Barta bounds for the even (0,2) level of charges 3 and 1 in a plane at R = 2

An electron in ℝ² has H = −½Δ − 3/r_A − 1/r_B in atomic units, with A and B fixed 2 apart. With ξ = (r_A+r_B)/2 and η = (r_B−r_A)/2, the even (0,2) state is f(ξ)g(η), where f has no node and g has 2 nodes. We enclose its energy E without any integral.

Bounds are rounded outwards (lower ones down, upper ones up). Gaps come from the printed bounds.

For E = −(1/2)p², 2r_Ar_B(H−E) acts on fg as the sum of
X = −(ξ²−1)∂² − ξ∂ + p²(ξ²−1) − 8ξ and Y = −(1−η²)∂² + η∂ + p²(1−η²) − 4η.
X's lowest eigenvalue α and Y's third β grow with p and cancel at this level, so α + β ≥ 0 at some p proves E ≥ −(1/2)p². Barta's inequality, applied between the nodes, keeps them within the ranges of Xf/f and Yg/g for trial functions with the right numbers of nodes. These ratios have poles unless Xf and Yg vanish at the nodes.

From below, take p = 2.182, t = (ξ−1)/(ξ+1) in [0,1), and f = (ξ+1)^(1.3332) e^(−2.182ξ)h(t). Then Xf/f has the term (4.364×1.8332 − 8)ξ ≥ 0.0000848, and the rest is −6.4847 − 1.1108t − [t(1−t)²h″ + (0.5 − 8.0616t − 1.1664t²)h′]/h. Put h = exp(∫v dt) with v = 0.137. That makes the rest
−6.5532 − 0.0252t + 0.1973t² − 0.0188t³,
whose turning and end values are −6.5532 at t = 0, −6.5540 at 0.06 and −6.3998 at 1. Adding the ξ term's 0.0000848, α ≥ −6.554.
Put g = (η+0.499)(η−0.8833)exp(∫v dη) with v = ℓ + (η+0.499)(η−0.8833)(−0.1554 − 0.0388η), where ℓ ≈ 0.7142 + 0.6474η has the least degree that makes Yg vanish at −0.499 and 0.8833. Then Yg/g = 4.7611 − 4η − 4.7611η² − (1−η²)(1.3369 + 0.8527η + 0.1881η² − 0.2642η³ − 0.0365η⁴ + 0.0109η⁵ + 0.0015η⁶) + η(0.7827 + 0.7242η − 0.1405η² − 0.0388η³) − (−3.1726 − 3.9463η − 2.8641η² + 0.5918η³ + 0.1552η⁴), the last bracket coming from differentiating the factor (η+0.499)(η−0.8833). That is
6.5969 − 0.1237η − 0.0241η² + 0.3847η³ + 0.0306η⁴ − 0.2751η⁵ − 0.0380η⁶ + 0.0109η⁷ + 0.0015η⁸,
whose turning and end values are 6.5701 at η = −1, 6.5656 at −0.92, 6.6226 at −0.33, 6.5659 at 0.38, 6.5947 at 0.82 and 6.5637 at 1. So β ≥ 6.563, α + β ≥ 0.009, and E ≥ −(1/2)(2.182)² ≥ −2.381. Here and below, coefficients are shown rounded, but each step and value uses the exact ones.

From above, take p = 2.168, and f = (ξ+1)^(1.345) e^(−2.168ξ)h(t). Then Xf/f has the term (4.336×1.845 − 8)ξ ≤ −0.00008, and the rest is −6.5044 − 1.1365t − [t(1−t)²h″ + (0.5 − 7.982t − 1.19t²)h′]/h. Put h = exp(∫v dt) with v = 0.124. That makes the rest
−6.5664 − 0.1621t + 0.1783t² − 0.0154t³,
whose turning and end values are −6.5664 at t = 0, −6.6049 at 0.49 and −6.5656 at 1. Adding the ξ term's −0.00008, α ≤ −6.565.
Put g = (η+0.493)(η−0.883)exp(∫v dη) with v = ℓ + (η+0.493)(η−0.883)(−0.163 − 0.021η), where ℓ ≈ 0.7150 + 0.6367η has the least degree that makes Yg vanish at −0.493 and 0.883. Then Yg/g = 4.7002 − 4η − 4.7002η² − (1−η²)(1.3272 + 0.8056η + 0.1970η² − 0.2527η³ − 0.0058η⁴ + 0.0065η⁵ + 0.0004η⁶) + η(0.7860 + 0.7094η − 0.1548η² − 0.021η³) − (−3.1861 − 3.9923η − 2.7581η² + 0.6356η³ + 0.084η⁴)
= 6.5591 − 0.0273η − 0.1025η² + 0.2678η³ + 0.0978η⁴ − 0.2592η⁵ − 0.0063η⁶ + 0.0065η⁷ + 0.0004η⁸,
whose turning and end values are 6.5607 at η = −1, 6.4993 at −0.76, 6.5605 at −0.10, 6.5485 at 0.36, 6.5637 at 0.79 and 6.5364 at 1. So β ≤ 6.564, α + β ≤ −0.001, and E ≤ −(1/2)(2.168)² ≤ −2.350.

At p = 2.182, α's floor −6.554 becomes −7.60 without the coefficient 0.137. At p = 2.182, β's floor 6.563 becomes 6.40 with the node −0.499 at −0.549, 6.32 with the node −0.499 at −0.449, 3.25 with the node 0.8833 at 0.8333, 2.94 with the node 0.8833 at 0.9333, 6.36 without the coefficient −0.1554 and 6.51 without the coefficient −0.0388. Without (ξ+1)^(1.3332), Xf/f would fall like −5.818ξ and give no bound.

Tuning p, the nodes and the polynomials in the two exponents, of the listed degrees in t and η, gives these bounds on E. It starts from a fit to the finite-difference results below. The slack is how far the floors lie under α and β at the true p.
degrees | lower | upper | gap/(−E) | slack under α, β | time
0, 2 | −2.94 | −2.13 | 34% | 1, 0.2 | 0.1 s
0, 3 | −2.86 | −2.31 | 23% | 1, 0.04 | 0.1 s
1, 4 | −2.374 | −2.352 | 0.93% | 0.001, 0.009 | 0.1 s
1, 5 | −2.3686 | −2.3621 | 0.27% | 0.001, 0.0007 | 0.1 s
2, 6 | −2.36794 | −2.36721 | 0.031% | 0.0001, 0.0007 | 0.1 s
3, 8 | −2.367479 | −2.367460 | 0.00080% | <10⁻⁶, 2×10⁻⁵ | 0.2 s
4, 10 | −2.36746815 | −2.36746775 | 1.7×10⁻⁵% | <10⁻⁶, <10⁻⁶ | 0.3 s

Finite differences, uncertified, give E ≈ −2.36747 and α = −β ≈ −6.562, with g vanishing at η ≈ −0.498 and 0.883.